O(5) quantum rotors on the lattice of corner-sharing octahedra

Each site of the infinite lattice of corner-sharing octahedra (the anion sites of a cubic perovskite) has a unit vector n with 5 components, whose squared angular momentum L² has levels l(l + 3). A site has 8 neighbours.
H = ½ Σ L_i² − (2/3) Σ_⟨ij⟩ n_i·n_j.
Bound the ground-state energy per site, e.

Bounds are rounded outwards (lower ones down, upper ones up). Gaps come from the printed bounds.

Write the coupling as −(8/3)n·γn, where the matrix γ has 1/8 on bonds. Then −1 ≤ γ ≤ 1, and dropping L² gives e ≥ −8/3. Next give each bond the share |γ_ij| of its ends' kinetic energy. Its ground state is rotation invariant, and there it is |γ_ij| times the pendulum L² − (16/3) cos θ, with cos θ = n_i·n_j, which is tridiagonal on the zonal harmonics C_l, since cos θ C_l = ((l + 3)C_(l+1) + l C_(l−1))/(2l + 3). Its off-diagonal entries are negative, so putting any positive numbers in place of the C_l bounds it by the least ratio of a row's value to its C_l. Successive ratios C_l/C_(l−1) = 0.231, 0.142, 0.114, 1, 1, … give at least −1.233. The shares add up to ½ per site, so e ≥ −0.617.

Completing a square gives L_i² ≥ div F_i − F_i² for any tangent field F_i. For a matrix B = b(γ), let F_i be the part of (Bn)_i tangent to the sphere, and s = n_i·(Bn)_i. Then L_i² ≥ 4(B_ii − s) + s² − (Bn)_i², and s² − 4s ≥ −4. What is left of H is a quadratic form in unit vectors, which its extreme eigenvalue bounds, so
e ≥ 2 tr b − 2 − ½ max(b² + (16/3)γ),
with the trace taken per site and the maximum over −1 ≤ γ ≤ 1. Closed walks give tr γ² = 8/8² = 1/8, tr γ³ = 16/8³ = 1/32, tr γ⁴ = 168/8⁴, tr γ⁵ = 720/8⁵ and tr γ⁶ = 5408/8⁶, while tr γ = 0.
b = 2.47 − 1.08γ has tr b = 2.47 and b² + (16/3)γ = 6.1009 − (7/3750)γ + 1.1664γ² ≤ 7.27, so e ≥ −0.695.
b = 2.42 − 1.17γ − 0.51γ² has tr b = 2.35625 and b² + (16/3)γ = 5.8564 − (2471/7500)γ − 1.0995γ² + 1.1934γ³ + 0.2601γ⁴ ≤ 5.881, so e ≥ −0.228.
b = 2.4 − 1.12γ − 0.41γ² − 0.22γ³ has tr b ≈ 2.34188 and b² + (16/3)γ = 5.76 − (16/375)γ − 0.7136γ² − 0.1376γ³ + 0.6609γ⁴ + 0.1804γ⁵ + 0.0484γ⁶ ≤ 5.761, so e ≥ −0.197.
The spherical model's b = √(16/3 − (16/3)γ) has tr b ≥ 2.26037 by Gauss quadrature, so e ≥ −0.146, which is the spin-wave energy less 2.

From above, independent rotors with |ψ|² = exp(κ cos θ) have ⟨cos θ⟩ = m(κ) = I_(5/2)(κ)/I_(3/2)(κ) and energy ½κm − (8/3)m². At κ = 1.1, m = 0.2128 and e ≤ −0.003. Let h = (16/3)γn. The Jastrow state |ψ|² = exp(½β Σ n·h) has, by parts, the energy (½β − ½)⟨n·h⟩. Take β = 0.44. Given the neighbours, n·h has the mean |h|m(β|h|). As m(x)/x falls, |h| ≤ 16/3, and ⟨h²⟩ ≥ 32/9 by Griffiths' inequality, ⟨n·h⟩ ≥ (2/3)m(176/75) ≥ 0.2731, and e ≤ −0.076. Let |ψ|² be the distribution of the directions of Gaussian vectors, each component with covariance R = (16/3 + 0.82 − (16/3)γ)^(−1/2). Their correlation ρ ≥ 0.0777563 across bonds gives ⟨n_i·n_j⟩ = (128/(45π))ρ ₂F₁(½, ½; 7/2; ρ²) ≥ 0.0704321. The kinetic energy is ⅛ of the Fisher information under rotations, which forgetting the lengths can't raise. So it is at most (5/2)(R_ii (R⁻¹)_ii − 1) ≤ 0.102815, and e ≤ 0.102815 − 8/3 × 0.0704321 ≤ −0.085.

The table collects the lower bounds, by the degree of b. Gaps to −0.085 are relative to the best trial state's |e|, 0.085.
method | e ≥ | gap | seconds
single bonds | −0.617 | 626% | –
degree 1 | −0.695 | 718% | 0.004
degree 2 | −0.228 | 168% | 0.005
degree 3 | −0.197 | 132% | 0.008
degree 5 | −0.159 | 87% | 0.01
degree 8 | −0.149 | 75% | 0.05
square root | −0.146 | 72% | 0.08
So −0.146 ≤ e ≤ −0.085. Second-order perturbation theory gives −(4 × 4/9)/20 ≈ −0.089, which isn't excluded. Spin waves give −8/3 + 2 × 2.260 ≈ 1.85, above a trial state.

With N components, the coupling scaled as N(N − 1), and the better lower bound's gap relative to the size of the upper bound:
N | factor | e ≥ (bonds) | e ≥ (square root) | e ≤ | state | gap
2 | 0.1 | −0.0643 | −0.0343 | −0.0079 | Jastrow | 334%
3 | 0.3 | −0.1890 | −0.0620 | −0.0233 | Jastrow | 166%
9 | 3.6 | −2.180 | −0.445 | −0.337 | Gaussian | 32%
16 | 12 | −7.204 | −1.381 | −1.185 | Gaussian | 17%
32 | 49.6 | −29.66 | −5.48 | −5.07 | Gaussian | 8.1%